Delsarte–Yudin and Cohn–Woo three-point bounds for 36 particles on the sphere S¹¹ with the image-screened repulsion 1/r − 1/√(r² + 2.25)

N = 36 classical particles lie on the unit sphere in ℝ¹², and r is the chord between two. The energy E sums 1/r − 1/√(r² + 2.25) over all 630 pairs, and E₀ is its minimum.

Bounds are rounded outwards (lower ones down, upper ones up). The percentages that pairs and triples leave or close come from the printed bounds, and shares of the slack are rounded so that they add up.

Write 1/r − 1/√(r² + 2.25) as f(t), with t = x·y = 1 − r²/2. The zonal polynomials of S¹¹ are P₁ = t, P₂ = (12t² − 1)/11, P₃ = (14t³ − 3t)/11, P₄ = (224t⁴ − 84t² + 3)/143, … By the addition theorem, each structure factor S_k = 1 + (1/18) Σ_pairs P_k(t) is a sum of squares. For h = Σ c_k P_k,
E = 648 c₀ − 18 h(1) + Σ_pairs (f − h) + 18 Σ_(k≥1) c_k S_k,
so E₀ ≥ 648 c₀ − 18 h(1) if h ≤ f and c₁, c₂, … ≥ 0.

Where should h touch f? The uniform moments are ⟨t^j⟩ = 0, 1/12, 0, 1/56, … If S₁ to S_m vanished, a particle's 35 partners would have Σ t^j = 36⟨t^j⟩ − 1 = −1, 2, −1, −5/14, … up to j = m. Rule m, the Gauss or Radau quadrature for these sums, puts w partners at each root t of a polynomial. As f's derivatives are nonnegative, its Hermite interpolant there is an h ≤ f. Each has c_k ≥ 0, and proves E₀ ≥ 18 Σ w f. The last column is the rule's own 1 + Σ w P_(m+1)(t), which no real configuration can make negative. All entries are calculated from the unrounded t and w.
m | polynomial | t (w) | f(t) | lower bound | S_(m+1)
1 | 35t + 1 | −1/35 (35) | 0.2154 | 135.68 | −2.2
2 | (t + 1)(34t − 1) | −1 (1.97), 1/34 (33.03) | 0.1000, 0.2293 | 139.85 | −1.2
3 | 23t² + 11t − 1 | −0.556 (5.89), 0.078 (29.11) | 0.1350, 0.2422 | 141.237 | 1.4
At m = 4, the rule has a root outside (−1, 1). Rule 3 has S₅ = 1.4, S₆ = 0.76, S₇ = 0.92, S₈ = 1.1, S₉ = 1.0, and nothing negative up to k = 16, so by duality those degrees add nothing.

For an explicit h of degree 3, round the nodes to −0.6, −0.6, 0.1, 0.1 (doubled where h is tangent). Calculated unrounded and shown to 6 decimals, f's divided differences are
order 0: 0.130664, 0.130664, 0.248452, 0.248452
order 1: 0.096096, 0.168268, 0.291394
order 2: 0.103104, 0.175894
order 3: 0.103986
h = 0.130664 + 0.096096(t + 0.6) + 0.103104(t + 0.6)² + 0.103986(t + 0.6)²(t − 0.1)
= 0.221695 + 0.244777t + 0.217489t² + 0.103986t³
= 0.239819 + 0.26706 P₁ + 0.199365 P₂ + 0.081704 P₃.
Here f − h = (t + 0.6)²(t − 0.1)² f⁽⁴⁾(ξ)/24 ≥ 0, h(1) = 0.78795 and E₀ ≥ 141.21.

Could real particles follow rule 3? Call its shells A, B. The polynomials ℓ_a = Σ ℓ_ak P_k that are 1 on shell a and 0 on the others are 0.1231 − 1.5759 P₁, 0.8769 + 1.5759 P₁. Sums of their products would be uniform averages, so a pair in shell c, at t, would carry 36 Σ ℓ_ak ℓ_bk P_k(t)/n_k − ℓ_a(1)δ_bc − ℓ_b(1)δ_ac triangles with the other sides a and b, where n_k = 1, 12 counts harmonics. The table uses the unrounded t and ℓ.
ab on c | Gram determinant | count
AA on A | −0.273 | −0.694
AB on A | 0.423 | 5.58
BB on A | 0.671 | 23.534
AA on B | 0.423 | 1.128
AB on B | 0.671 | 4.758
BB on B | 0.983 | 23.356
The count is negative for AA on A. About one particle, each of its B partners would see others at azimuthal cosines −0.566 (×4.758), 0.072 (×23.356), so (from the unrounded values) their structure factors on S¹⁰ would start 0, 0, 0.19, 1.43, 1.36, 0.75.

For three distinct particles x, y, z let u = x·y, v = x·z, p = y·z − uv and q = (1 − u²)(1 − v²). The zonal polynomials of the azimuths about x become Q₀ = 1, Q₁ = p, Q₂ = (11p² − q)/10, Q₃ = (13p³ − 3pq)/10, Q₄ = (65p⁴ − 26p²q + q²)/40, Q₅ = (17p⁵ − 10p³q + pq²)/8, … Averaged over triples, M_k[i, j] = 34⟨u^i v^j Q_k⟩ + ⟨u^(i+j) (1 − u²)^k⟩ is positive semidefinite, by the same addition theorem, and the Gram determinant requires q ≥ p². A semidefinite program adds this up to total degree D, and interval arithmetic verifies its bound.
D | moments | nearest shells t (w) with w > 0.06, uncertified | lower bound | seconds
6 | 22 | −1 (0.1), −0.54 (5.7), −0.002 (6.1), 0.1 (23.1) | 141.286 | 0.08
8 | 40 | −0.65 (3.4), −0.26 (4.5), 0.09 (26.7), 0.43 (0.3) | 141.468 | 0.3
10 | 66 | −1 (0.1), −0.65 (3.3), −0.34 (1.4), −0.01 (19.3), 0.18 (10.8) | 141.513 | 0.9
12 | 101 | −0.63 (4), −0.25 (0.2), −0.0004 (22.7), 0.21 (8) | 141.5293 | 4.4
14 | 146 | −0.63 (4.1), 0 (23.1), 0.21 (7.7) | 141.5296 | 7.9
16 | 203 | −0.63 (4.1), 0 (23.1), 0.21 (7.7) | no gain | 12

The best of 1000 numerical descents has, numerically, 5 kinds of site (16 + 8 + 4 + 4 + 4), with t from −0.792 to 0.299. Its verified energy gives 141.5296 ≤ E₀ ≤ 141.6137. Random positions average 154.69, so the correlation energy (the amount that the upper bound saves) is 13.08. Pairs alone leave 2.9% of the correlation energy. Triples close 13.0% of that at D = 6, 61.3% at D = 8, 73.3% at D = 10, 77.6% at D = 12, 77.7% at D = 14 and 77.7% at D = 16, leaving 0.64%.

At D = 8 the gain over pairs (uncertified) falls to 50% without M₀, 22% without M₁ and 57% without M₂. It stays above 95% without any one of q ≥ p², M₃ and M₄. At D = 14, S₁ to S₅ are 0, 0.0026, 0.013, 1.7, 1.1 in the relaxed optimum (where 0 means under 10⁻⁴) and 6.4×10⁻⁹, 0.012, 0.018, 1.7, 1.0 in the trial. On the trial, the certificate's slack comes from M₂ (43%), penalized triangles (41%), pairs off the contacts (8%), M₁ (7%) and smaller terms (1%). No pair's slack can exceed the gap, so interval bounds on it show that a ground state has every r ≥ 0.42.